A lower bound from overlapping impurity models for guanine in the Hubbard model

The molecule is C₅H₅N₅O, with the SMILES NC1=NC2=C(N=CN2)C(=O)N1. Its 11 heavy atoms, numbered in that order, have one π orbital each, and the 12 bonds are 1–2–…–8, 9–10, 2–11, 4–8, 5–9 and 9–11. The Hamiltonian is H = −t Σ hᵢⱼ + Σ εᵢnᵢ + U Σ nᵢ↑nᵢ↓, where hᵢⱼ = Σσ (c†ᵢσ cⱼσ + h.c.) hops along a bond. Here t = 1 and U = 1, so energies are in units of t. The site energy εᵢ is −2 on nitrogens 1, 8 and 11, −0.5 on nitrogens 3 and 6, −1 on oxygen 10, and 0 elsewhere.

We bound E₀, the lowest energy of this finite lattice model with 14 π electrons, by writing H as small impurity models plus free electrons.

Bounds are rounded outwards (lower ones down, upper ones up). Gaps and their percentages come from the printed numbers.

The Hückel levels are −3.145, −2.862, −2.312, −1.654, −1.393, −1.296, −0.478, 0.830, 0.950, 1.326 and 2.034, so 14 free electrons close a shell below a gap of 1.308. The best determinant found gives −21.407 and a Lanczos vector of spin 0 over 108,900 determinants gives E₀ ≤ −21.516. The difference, 0.109, serves as the correlation energy.

Let P be the spin-summed density matrix of free electrons at a temperature τ, with the two-electron atoms 1, 8 and 11 raised by U/2. For τ = 0.3, the best of seven tried for single atoms, the chemical potential is 0.14 and the occupations, each rounded from its full value, are over 1.99 (×3), 1.99, 1.98 (×2), 1.76, 0.16, 0.09, 0.03 and under 0.01. In P, atom i is tied to just one other orbital, its bath fᵢ ∝ Σ Pᵢⱼcⱼ over j ≠ i. Since n↑n↓ = 0.5(n − 1)² + 0.5(n − 1), we take from H, for each atom, the two-orbital piece 0.5(nᵢ − 1)² − vΣσ(c†ᵢσfᵢσ + h.c.) + a(nᵢ − 1) + b(Σσ f†ᵢσfᵢσ − 1), with fᵢ normalized. What remains has no interaction, and the lowest energies of all the parts add up to a lower bound, although the fᵢ overlap. A piece's lowest energy is taken over all electron numbers. Below, fᵢ is row i of 100P, rounded and without its smallest entries; v, a and b are tuned; and the slack is the piece's mean in the trial state less its bound.

atom | fᵢ ∝ | v | a | b | energy ≥ | slack
1 | 46c₂ − 19c₃ − 17c₁₁ + 8c₅ − 5c₄ + 4c₈ − 3c₇ | 0.28 | −1.4 | −0.08 | −0.9882 | 0.001
2 | 60c₃ + 46c₁ + 46c₁₁ − 18c₅ + 8c₇ − 8c₈ − 7c₉ + 6c₆ | 0.48 | −0.25 | −0.54 | −0.7674 | 0.015
3 | 60c₂ + 53c₄ − 19c₁ − 17c₉ − 14c₈ + 10c₁₀ − 10c₁₁ − 4c₅ | 0.44 | −0.73 | −0.26 | −0.7341 | 0.011
4 | 55c₅ + 53c₃ + 45c₈ − 21c₇ − 14c₁₁ − 12c₆ + 11c₉ − 11c₁₀ − 5c₁ | 0.54 | −0.44 | −0.54 | −0.8615 | 0.015
5 | 55c₄ + 50c₉ + 49c₆ − 18c₂ − 15c₇ − 13c₈ − 13c₁₀ + 8c₁ − 4c₃ − 4c₁₁ | 0.52 | 0 | 0.12 | −0.8239 | 0.018
6 | 70c₇ + 49c₅ − 21c₈ − 12c₄ − 7c₁₀ + 6c₂ − 6c₁₁ | 0.46 | −0.73 | −0.35 | −0.7539 | 0.015
7 | 70c₆ + 49c₈ − 21c₄ − 15c₅ − 13c₉ + 8c₂ + 8c₁₀ − 3c₁ + 3c₁₁ | 0.38 | −0.14 | −0.18 | −0.5506 | 0.019
8 | 49c₇ + 45c₄ − 21c₆ − 14c₃ − 13c₅ − 8c₂ + 6c₁₁ + 4c₁ | 0.33 | −1.14 | −0.14 | −0.8061 | 0.004
9 | 56c₁₀ + 50c₅ + 45c₁₁ − 17c₃ − 13c₇ + 11c₄ − 7c₂ | 0.49 | −0.26 | −0.54 | −0.7848 | 0.017
10 | 56c₉ − 20c₁₁ − 13c₅ − 11c₄ + 10c₃ + 8c₇ − 7c₆ | 0.36 | −1.07 | −0.18 | −0.7845 | 0.007
11 | 46c₂ + 45c₉ − 20c₁₀ − 17c₁ − 14c₄ − 10c₃ − 6c₆ + 6c₈ − 4c₅ + 3c₇ | 0.81 | −2.24 | −0.34 | −2.1181 | 0.002

The 11 pieces add up to at least −9.9731. H's one-body matrix less theirs has eigenvalues e = −1.380, −0.848, −0.451, 0.068, 0.239, 0.706, 0.772, 0.774, 0.780, 1.105 and 1.667, and the remainder is Σ e(n − 1) over those orbitals, plus Σεᵢ + (U/2)(14 − 11) = −6.5. With 14 electrons Σ e(n − 1) is at least −5.221, so E₀ ≥ −6.5 − 5.221 − 9.9731 = −21.6941. The 11 pieces' slacks add up to 0.124, which is 70% of the 0.1781 between this and the upper bound. The pieces take so much hopping that the gap at the Fermi level shrinks from 1.308 to almost nothing in the remainder.

With P unrounded, τ sets how far the baths reach. A piece can also be a bond with its baths (orthogonalized to it and each other), any one-body terms and tuned shares of U. Each bound is found and verified in about 0.3 s for atoms and 1.2 s for bonds, and gaps are shares of the correlation energy.

τ | neighbours' share of Σ Pᵢⱼ², i ≠ j | E₀ ≥ from 11 atoms | gap | E₀ ≥ from 12 bonds | gap
0.1 | 83% | −21.684 | 154% | −21.563 | 43%
0.2 | 85% | −21.674 | 145% | −21.562 | 42%
0.3 | 87% | −21.668 | 139% | −21.570 | 50%
0.5 | 92% | −21.715 | 183% | −21.580 | 59%
0.7 | 95% | −21.798 | 259% | −21.588 | 66%
1 | 97% | −21.877 | 331% | −21.601 | 78%
2 | 99% | −21.949 | 397% | −21.625 | 100%

Without baths, the bounds and gaps are −22.965 (1329%) for atoms, −22.419 (828%) for bonds, −22.008 (451%) for triples and −21.741 (206%) for connected sets of four. At best, −21.562 ≤ E₀ ≤ −21.516.